Concavity in a coupling for two bosons and an impurity on a tetrahedron

The bonds ⟨ij⟩ are 1–2, 1–3, 1–4, 2–3, 2–4, 3–4. Two bosons hop with amplitude −t and an impurity with −t′. Two bosons on one site have energy U, and each boson on the impurity's site adds V. Bound the lowest eigenvalue E(V) over the whole range given, and at its midpoint the ground-state mean O of dH/dV, which is the number of bosons on the impurity's site.
  (a) t = 1; t′ = 4; U = 4; 3 ≤ V ≤ 9
  (b) t = 2; t′ = 1; U = 6; −3 ≤ V ≤ 1
  (c) t = 1; t′ = 3; U = 8; −6 ≤ V ≤ −2
  (d) t = 2; t′ = 1; U = −8; −3 ≤ V ≤ 1

Bounds are rounded outwards (lower ones down, upper ones up). Percentages come from the rounded numbers as printed.

(a) Let ψ depend on the particles' sites, in the order named. No off-diagonal element is positive, so by Perron–Frobenius some ground state is nonnegative and has every symmetry. Up to the site permutations (1 2 3 4) and (1 2), and exchanging the bosons, the amplitudes (with their weights) are ψ₁ on [1,1,1] (4), ψ₂ on [1,1,2] (12), ψ₃ on [1,2,1] (24), ψ₄ on [1,2,3] (24). The weight w counts the configurations that share an amplitude. H is symmetric for the squared norm Σ wψ², and ⟨H⟩ = Σ wψ(Hψ)/Σ wψ². On the amplitudes, H acts as
  (Hψ)₁ = (4 + 2V)ψ₁ − 12ψ₂ − 6ψ₃
  (Hψ)₂ = −4ψ₁ − 4ψ₂ − 2ψ₃ − 4ψ₄
  (Hψ)₃ = −ψ₁ − ψ₂ + (−6 + V)ψ₃ − 10ψ₄
  (Hψ)₄ = −2ψ₂ − 10ψ₃ − 6ψ₄

For any positive ψ, the lowest level is a weighted average of the entry-by-entry ratios Hψ/ψ, as the overlap of ψ with that nonnegative ground state shows. So the least ratio is a lower bound (Barta). Barta's bound at the two ends:
  at V = 3, ψ = (23, 29, 38, 44) gives Hψ = (−346, −460, −606, −702) and E ≥ −351/22 ≥ −15.96
  at V = 9, ψ = (17, 34, 32, 49) gives Hψ = (−226, −464, −445, −682) and E ≥ −682/49 ≥ −13.92
A minimum of linear functions is concave, so in between E lies above the chord through these bounds: E ≥ −16.98 + 0.34V.

The trial state (5, 8, 9, 12) gives
  E ≤ [−2600 − 11328 − 40392 − 51264 + (200 + 1944)V]/(100 + 768 + 1944 + 3456) = (−105584 + 2144V)/6268,
so −14.940 ≤ E(6) ≤ −14.79. The midpoint's ground state is a trial state at both ends, so E(midpoint ± s) ≤ E(midpoint) ± sO. Thus (−13.92 + 14.79)/3 ≤ O ≤ (−14.79 + 15.96)/3, or 0.290 ≤ O ≤ 0.390. Numerically (uncertified) E(6) ≈ −14.793 and O ≈ 0.340, so the range is 29% of |O|.

(b) Now
  (Hψ)₁ = (6 + 2V)ψ₁ − 3ψ₂ − 12ψ₃
  (Hψ)₂ = −ψ₁ + 4ψ₂ − 4ψ₃ − 8ψ₄
  (Hψ)₃ = −2ψ₁ − 2ψ₂ + (−5 + V)ψ₃ − 6ψ₄
  (Hψ)₄ = −4ψ₂ − 6ψ₃ − 5ψ₄

Barta's bound at the two ends:
  at V = −3, ψ = (37, 24, 42, 33) gives Hψ = (−576, −373, −656, −513) and E ≥ −328/21 ≥ −15.62
  at V = 1, ψ = (35, 39, 51, 55) gives Hψ = (−449, −523, −682, −737) and E ≥ −523/39 ≥ −13.42
The chord gives E ≥ −13.97 + 0.55V.

The trial state (9, 8, 12, 11) gives
  E ≤ [−4104 − 10848 − 46080 − 41976 + (648 + 3456)V]/(324 + 768 + 3456 + 2904) = (−103008 + 4104V)/7452,
so −14.520 ≤ E(−1) ≤ −14.37. The ends then give (−13.42 + 14.37)/2 ≤ O ≤ (−14.37 + 15.62)/2, or 0.475 ≤ O ≤ 0.625. Numerically E(−1) ≈ −14.374 and O ≈ 0.551, so the range is 27% of |O|.

(c) Now
  (Hψ)₁ = (8 + 2V)ψ₁ − 9ψ₂ − 6ψ₃
  (Hψ)₂ = −3ψ₁ + 2ψ₂ − 2ψ₃ − 4ψ₄
  (Hψ)₃ = −ψ₁ − ψ₂ + (−5 + V)ψ₃ − 8ψ₄
  (Hψ)₄ = −2ψ₂ − 8ψ₃ − 5ψ₄

Barta's bound at the two ends:
  at V = −6, ψ = (31, 16, 46, 32) gives Hψ = (−544, −281, −809, −560) and E ≥ −809/46 ≥ −17.59
  at V = −2, ψ = (31, 25, 60, 53) gives Hψ = (−461, −375, −900, −795) and E ≥ −15
The chord gives E ≥ −13.705 + 0.6475V.

The trial state (8, 5, 14, 11) gives
  E ≤ [−2080 − 5160 − 57456 − 46728 + (512 + 4704)V]/(256 + 300 + 4704 + 2904) = (−111424 + 5216V)/8164,
so −16.295 ≤ E(−4) ≤ −16.2. The ends then give (−15 + 16.2)/2 ≤ O ≤ (−16.2 + 17.59)/2, or 0.600 ≤ O ≤ 0.695. Numerically E(−4) ≈ −16.206 and O ≈ 0.640, so the range is 15% of |O|.

(d) Now
  (Hψ)₁ = (−8 + 2V)ψ₁ − 3ψ₂ − 12ψ₃
  (Hψ)₂ = −ψ₁ − 10ψ₂ − 4ψ₃ − 8ψ₄
  (Hψ)₃ = −2ψ₁ − 2ψ₂ + (−5 + V)ψ₃ − 6ψ₄
  (Hψ)₄ = −4ψ₂ − 6ψ₃ − 5ψ₄

Barta's bound at the two ends:
  at V = −3, ψ = (57, 27, 22, 16) gives Hψ = (−1143, −543, −440, −320) and E ≥ −181/9 ≥ −20.12
  at V = 1, ψ = (17, 21, 11, 12) gives Hψ = (−297, −367, −192, −210) and E ≥ −35/2 = −17.5
The chord gives E ≥ −18.155 + 0.655V.

The trial state (15, 12, 8, 7) gives
  E ≤ [−15120 − 32112 − 26112 − 22008 + (1800 + 1536)V]/(900 + 1728 + 1536 + 1176) = (−95352 + 3336V)/5340,
so −18.810 ≤ E(−1) ≤ −18.48. The ends then give (−17.5 + 18.48)/2 ≤ O ≤ (−18.48 + 20.12)/2, or 0.490 ≤ O ≤ 0.820. Numerically E(−1) ≈ −18.486 and O ≈ 0.622, so the range is 53% of |O|.